Bounds along a uniform stretch of Li₂He⁶⁺ (equilateral triangle)

Two electrons move in the continuum around fixed nuclei: Li(1), Li(2) and He form an equilateral triangle of side R. In atomic units Ĥ = h₁ + h₂ + 1/r₁₂ + 21/R, with h = −∇²/2 − 3/r_Li(1) − 3/r_Li(2) − 2/r_He, and the last term of Ĥ is the Coulomb energy among the centres. A third electron is also added, with its own h and repulsions. The point group is C2v, with Li(1) at (0, 0.50, −0.22)R, Li(2) at (0, −0.50, −0.22)R and He at (0, 0, 0.65)R. Enclose the lowest singlet, triplet, doublet and quartet at R = 0.6, 1 and 1.5, and the two-electron levels between those sizes.

Bounds are rounded outwards (lower ones down, upper ones up), with a²L rounded down and the tangents' coefficients up. Gaps come from the printed numbers.

Certified lower bounds on the lowest few levels of h are:

R | 1a₁ | 1b₂ | 2a₁ | 1b₁
0.6 | −14.180 | −8.673 | −7.633 | −6.300
1 | −10.463 | −8.246 | −6.788 | −5.243
1.5 | −8.243 | −7.519 | −5.843 | −4.331

The electrons' repulsion is positive, so filling those levels gives a lower bound, called bare. Bazley's bound restores part of the repulsion, by the Cauchy–Schwarz inequality 1/r₁₂ ≥ (Q r₁₂ Q)⁻¹ on a set Q of orbital pairs. Correlated Gaussians give the upper bound. If that lies below Bazley's bound ρ on the next level of the same symmetry (or a later one, if several are treated together), their residual, weighted by the inverse kinetic energy, gives a third lower bound (Temple and Lehmann). The lowest singlet has no node and so is totally symmetric, while for other spins the lower bounds are taken over every symmetry and Gaussians are tried in the likeliest. The leading configurations' weights are uncertified. These first tables omit the Coulomb energy among the centres, and give in brackets the gap to the upper bound as a share of the trial function's mean electron repulsion W.

R | lowest singlet found | W | bare | Bazley | ρ | best enclosure
0.6 | ¹A₁ (1a₁)² 99% | 1.982 | −28.360 | −26.403 (6.0%) | −20.209 | [−26.2833562, −26.2833416] (0.00074%)
1 | ¹A₁ (1a₁)² 98% | 1.388 | −20.926 | −19.511 (5.4%) | −16.092 | [−19.4359435, −19.4359163] (0.0020%)
1.5 | ¹A₁ (1a₁)² 90%, (1b₂)² 9% | 0.907 | −16.486 | −15.455 (4.1%) | −13.817 | [−15.4180986, −15.4180510] (0.0052%)

R | lowest triplet found | W | bare | Bazley | ρ | best enclosure
0.6 | ³B₂ 1a₁ 1b₂ over 99% | 1.292 | −22.853 | −21.557 (2.1%) | −17.206 | [−21.5300515, −21.5299972] (0.0042%)
1 | ³B₂ 1a₁ 1b₂ over 99% | 0.972 | −18.709 | −17.735 (2.0%) | −14.124 | [−17.7151031, −17.7150797] (0.0024%)
1.5 | ³B₂ 1a₁ 1b₂ over 99% | 0.696 | −15.762 | −15.061 (1.8%) | −12.677 | [−15.0487000, −15.0486888] (0.0016%)

R | lowest doublet found | W | bare | Bazley | ρ | best enclosure
0.6 | ²B₂ | 4.740 | −37.033 | −32.238 (4.6%) | −28.71 | [−32.0470, −32.0193] (0.58%)
1 | ²B₂ | 3.668 | −29.172 | −25.462 (4.7%) | −22.446 | [−25.3115, −25.2895] (0.60%)
1.5 | ²B₂ | 2.897 | −24.005 | −21.049 (4.9%) | −19.365 | [−20.9350, −20.9061] (1.0%)

R | lowest quartet found | W | bare | Bazley | ρ | best enclosure
0.6 | ⁴B₂ | 3.568 | −30.486 | −26.835 (1.9%) | −25 | [−26.8322, −26.7666] (1.8%)
1 | ⁴B₂ | 2.777 | −25.497 | −22.697 (2.5%) | −20.566 | [−22.6488, −22.6285] (0.73%)
1.5 | ⁴B₂ | 2.053 | −21.605 | −19.526 (2.0%) | −17.454 | [−19.48694, −19.48491] (0.099%)

R | triplet − singlet with Bazley's bounds | with the best
0.6 | [4.7263416, 4.8730028] | [4.7532901, 4.7533590]
1 | [1.7009163, 1.7959203] | [1.7208132, 1.7208638]
1.5 | [0.3570510, 0.4063112] | [0.3693510, 0.3694098]

Scaling lengths by R turns R²Ĥ into a kinetic energy plus R times a fixed potential, so for the total energy R²E is concave. At each size a, adding the centres' unrounded energy gives totals L ≤ E ≤ U. Chords of a²L bound R²E from below, and the trial function, of kinetic energy T, gives the tangent a²T + a(U − T)R from above. U is raised by 0.0001, which covers the rounding of T for R ≥ a/2.

a | singlet [L, U] | T | a²L | tangent | halfway to the next size
0.6 | [8.7166, 8.7168] | 11.4151 | 3.1379 | 4.1095 − 1.6189R | E(0.8) ∈ [3.67, 4.38]
1 | [1.5640, 1.5642] | 7.7571 | 1.5640 | 7.7571 − 6.1929R | E(1.25) ∈ [−0.53, 0.02]
1.5 | [−1.4181, −1.4179] | 7.4982 | −3.1908 | 16.8710 − 13.3741R | —

a | triplet [L, U] | T | a²L | tangent | halfway to the next size
0.6 | [13.4699, 13.4702] | 13.8322 | 4.8491 | 4.9796 − 0.2172R | E(0.8) ∈ [6.3, 7.5]
1 | [3.2848, 3.2851] | 10.5915 | 3.2848 | 10.5915 − 7.3064R | E(1.25) ∈ [0.29, 0.94]
1.5 | [−1.0487, −1.0485] | 9.1677 | −2.3596 | 20.6274 − 15.3243R | —